A Delsarte–Yudin test of the axes through an eigenspace embedding of the locally Petersen Hall graph as a ground state of 1/(r² + 1) on ℝP²⁵

N = 65 undirected axes in ℝ²⁶ act as classical particles. Two at an angle θ have the distance r = sin θ. The energy E sums 1/(r² + 1) over all 2080 pairs, and E₀ is its minimum. The candidate is the axes through the vertices of the locally Petersen Hall graph, which is distance-regular with intersection array {10, 6, 4; 1, 2, 5}, projected on the eigenspace 0 of its adjacency matrix and normalized.

Bounds are rounded outwards (lower ones down, upper ones up). Unlike other decimals, differences from a bound (also as percentages) use its printed value.

A vertex has 10, 30, 24 others at graph distances 1, 2, 3. The eigenvalue equation for the inner products t_i at distance i reads 10t₁ = 0, 1 + 3t₁ + 6t₂ = 0, 2t₁ + 4t₂ + 4t₃ = 0, so they are 0, −1/6, 1/6. Their squares sum to 5/2 over all vertices, which confirms the dimension 65/(5/2) = 26. For axes these inner products are squared.

With t = cos²θ, a pair has f(t) = 1/(2 − t). The zonal polynomials of ℝP²⁵ are P₁ = (26t − 1)/25, P₂ = (280t² − 56t + 1)/225, P₃ = (2176t³ − 960t² + 90t − 1)/1305, … Decimals are calculated from unrounded values, and then rounded.
t | partners n | f | P₁ | P₂ | P₃
0 | 10 | 1/2 | −1/25 | 1/225 | −1/1305
1/36 | 54 | 36/71 | −1/90 | −11/7290 | 235/380538
So E/N = ½ Σ n f = 2299/142. The candidate's structure factors S_k = 1 + Σ n P_k are S₁ = 0, S₂ = 26/27, S₃ = 7228/7047, so it's a 1-design. Any configuration's S_k are sums of squares, and for h = Σ c_k P_k,
2E/N = 65c₀ − h(1) + Σ n (f − h) + Σ_(k≥1) c_k S_k.
A bound needs h ≤ f and c₁, c₂, … ≥ 0.

Interpolating f at its own 0, 1/36, 1/36 gives Newton coefficients 1/2, 18/71, 648/5041, and h = 468037/917462 + (17370/65533) P₁ + (3645/35287) P₂. It proves E₀/N ≥ 16.14040, and misses the candidate by (c₂S₂)/2 ≈ 0.0497.

With S₁ = 0 the 64 partners have the mean t = 3/128, so Jensen's inequality suggests a tangent nearby. At t = 1/43, f = 43/85 and f′ = 1849/7225, so the tangent is h = 5633/11050 + (1849/7514) P₁. The slack f − h = (1849/7225)(t − 1/43)²/(2 − t) is nonnegative on [0, 1). Hence E₀/N ≥ (65c₀ − h(1))/2 = (65 × 5633/11050 − 5461/7225)/2, and
16.189723 ≤ E₀/N ≤ 16.190141.

These bounds differ by 0.000418, which is 0.31% of the 0.136 saved over random positions. Of the slack, 82.8% comes from t = 0 and 17.2% from t = 1/36. The candidate is not a ground state: numerical descent reaches a verified E/N ≤ 16.189992, which is below the candidate's E/N by 0.000149, or 36% of the gap. So 16.189723 ≤ E₀/N ≤ 16.189992.